Temple–Kato bounds from the top down for a hindered plane rotor

(a) A plane rotor has H = −d²/dθ² + V with V = (1/10) cos θ + (1/10) cos 3θ, on 2π-periodic functions and in units of its rotational constant. E₀ < E₁ < … are its levels among states even in θ. Starting from a crude lower bound on E₂, enclose E₁ and then E₀.
(b) As in (a), with V = cos θ + (1/10) cos 3θ.

Bounds are rounded outwards (lower ones down, upper ones up), and energy variances are rounded up. Gaps and percentages come from the rounded numbers as printed.

(a) With c = cos θ ∈ [−1, 1], V = 2c³/5 − c/5.

Without V, level n is n². Since
  V + 1/5 = 2c³/5 − c/5 + 1/5 = (c + 1)[(1/5)(c − 1)² + c²/5] ≥ 0
min–max gives E₂ ≥ 4 − 1/5 = 19/5.

Write η for a state's mean energy and σ² for its variance. For χ = 1/12 + c − c²/12, (H − 1)χ = −c⁵/30 + 2c⁴/5 + c³/20 − 9c²/20 − c/60 + 1/12. Averaging over the normalized measure, ⟨cⁿ⁺²⟩/⟨cⁿ⟩ = (n + 1)/(n + 2) and odd moments vanish, so ⟨c²⟩ = 1/2, ⟨c⁴⟩ = 3/8, ⟨c⁶⟩ = 5/16, ⟨c⁸⟩ = 35/128 and ⟨c¹⁰⟩ = 63/256. Then
  ‖χ‖² = ⟨c⁴/144 − c³/6 + 71c²/72 + c/6 + 1/144⟩ = 1/384 + 71/144 + 1/144 = 193/384
  (χ, (H − 1)χ) = ⟨c⁷/360 − c⁶/15 + 283c⁵/720 + 29c⁴/240 − 4c³/9 − 11c²/180 + 59c/720 + 1/144⟩ = −1/48 + 29/640 − 11/360 + 1/144 = 1/1152
  ‖(H − 1)χ‖² = ⟨c¹⁰/900 − 2c⁹/75 + 47c⁸/300 + 7c⁷/100 − 1283c⁶/3600 − 23c⁵/360 + 107c⁴/400 + 7c³/300 − 269c²/3600 − c/360 + 1/144⟩ = 7/25600 + 329/7680 − 1283/11520 + 321/3200 − 269/7200 + 1/144 = 377/230400
so η₁ = 1 + (1/1152)/(193/384) = 580/579 and σ₁² = (377/230400)/(193/384) − (1/579)² < 0.00326. As (H − E₁)(H − 19/5) ≥ 0, E₁ ≥ 580/579 − 0.00326/(19/5 − 580/579) > 1.0005.

Now E₁ ≥ 1 serves in Temple's inequality for the lowest level. For ψ = 1 − c/6, Hψ = −c⁴/15 + 2c³/5 + c²/30 − 11c/30. With the same moments,
  ‖ψ‖² = ⟨c²/36 − c/3 + 1⟩ = 1/72 + 1 = 73/72
  (ψ, Hψ) = ⟨c⁵/90 − 2c⁴/15 + 71c³/180 + 17c²/180 − 11c/30⟩ = −1/20 + 17/360 = −1/360
  ‖Hψ‖² = ⟨c⁸/225 − 4c⁷/75 + 7c⁶/45 + 17c⁵/225 − 263c⁴/900 − 11c³/450 + 121c²/900⟩ = 7/5760 + 7/144 − 263/2400 + 121/1800 = 43/5760
so η = (−1/360)/(73/72) = −1/365 and σ² = (43/5760)/(73/72) − (1/365)² < 0.00736. Thus E₀ ≥ −1/365 − 0.00736/(1 + 1/365) > −0.0101.

Since E₀ ≤ −1/365, also (H + 1/365)(H − E₁) ≥ 0, and χ gives Kato's E₁ ≤ 580/579 + 0.00326/(580/579 + 1/365) < 1.0050.

So −0.0101 ≤ E₀ ≤ −0.0027, a gap of 3.8% of the zero-point energy (0.194). Numerically (uncertified) E₀ ≈ −0.00554. On the same scale the lower bound misses it by 2.4%, and the upper by 1.5%. The interval 1.0005 ≤ E₁ ≤ 1.0050, around the numerical 1.00149, is 0.45% of the numerical spacing.

(b) With c = cos θ ∈ [−1, 1], V = 2c³/5 + 7c/10.

Without V, level n is n². Since
  V + 9/8 = 2c³/5 + 7c/10 + 9/8 = (c + 1)[(2/5)(c − 1/2)² + 1] + 1/40 ≥ 0
min–max gives E₂ ≥ 4 − 9/8 = 23/8.

For χ = 3/5 + c − 2c²/5, (H − 1)χ = −4c⁵/25 + 2c⁴/5 − c³/25 − c²/2 + 21c/50 + 1/5. Averaging over the normalized measure, ⟨cⁿ⁺²⟩/⟨cⁿ⟩ = (n + 1)/(n + 2) and odd moments vanish, so ⟨c²⟩ = 1/2, ⟨c⁴⟩ = 3/8, ⟨c⁶⟩ = 5/16, ⟨c⁸⟩ = 35/128 and ⟨c¹⁰⟩ = 63/256. Then
  ‖χ‖² = ⟨4c⁴/25 − 4c³/5 + 13c²/25 + 6c/5 + 9/25⟩ = 3/50 + 13/50 + 9/25 = 17/25
  (χ, (H − 1)χ) = ⟨8c⁷/125 − 8c⁶/25 + 8c⁵/25 + 2c⁴/5 − 173c³/250 + c²/25 + 113c/250 + 3/25⟩ = −1/10 + 3/20 + 1/50 + 3/25 = 19/100
  ‖(H − 1)χ‖² = ⟨16c¹⁰/625 − 16c⁹/125 + 108c⁸/625 + 16c⁷/125 − 333c⁶/625 + 39c⁵/125 + 941c⁴/2500 − 109c³/250 − 59c²/2500 + 21c/125 + 1/25⟩ = 63/10000 + 189/4000 − 333/2000 + 2823/20000 − 59/5000 + 1/25 = 141/2500
so η₁ = 1 + (19/100)/(17/25) = 87/68 and σ₁² = (141/2500)/(17/25) − (19/68)² < 0.00488. As (H − E₁)(H − 23/8) ≥ 0, E₁ ≥ 87/68 − 0.00488/(23/8 − 87/68) > 1.2763.

Now E₁ ≥ 5/4 serves in Temple's inequality for the lowest level. For ψ = 1 − 4c/5 + c²/5, Hψ = 2c⁵/25 − 8c⁴/25 + 27c³/50 + 6c²/25 − c/10 − 2/5. With the same moments,
  ‖ψ‖² = ⟨c⁴/25 − 8c³/25 + 26c²/25 − 8c/5 + 1⟩ = 3/200 + 13/25 + 1 = 307/200
  (ψ, Hψ) = ⟨2c⁷/125 − 16c⁶/125 + 111c⁵/250 − 88c⁴/125 + 41c³/125 + 6c²/25 + 11c/50 − 2/5⟩ = −1/25 − 33/125 + 3/25 − 2/5 = −73/125
  ‖Hψ‖² = ⟨4c¹⁰/625 − 32c⁹/625 + 118c⁸/625 − 192c⁷/625 + 61c⁶/500 + 162c⁵/625 + 257c⁴/1250 − 12c³/25 − 91c²/500 + 2c/25 + 4/25⟩ = 63/40000 + 413/8000 + 61/1600 + 771/10000 − 91/1000 + 4/25 = 9497/40000
so η = (−73/125)/(307/200) = −584/1535 and σ² = (9497/40000)/(307/200) − (584/1535)² < 0.00993. Thus E₀ ≥ −584/1535 − 0.00993/(5/4 + 584/1535) > −0.3866.

Since E₀ ≤ −584/1535, also (H + 584/1535)(H − E₁) ≥ 0, and χ gives Kato's E₁ ≤ 87/68 + 0.00488/(87/68 + 584/1535) < 1.2824.

So −0.3866 ≤ E₀ ≤ −0.3804, a gap of 0.86% of the zero-point energy (0.718). Numerically (uncertified) E₀ ≈ −0.38204. On the same scale the lower bound misses it by 0.64%, and the upper by 0.23%. The interval 1.2763 ≤ E₁ ≤ 1.2824, around the numerical 1.27904, is 0.37% of the numerical spacing.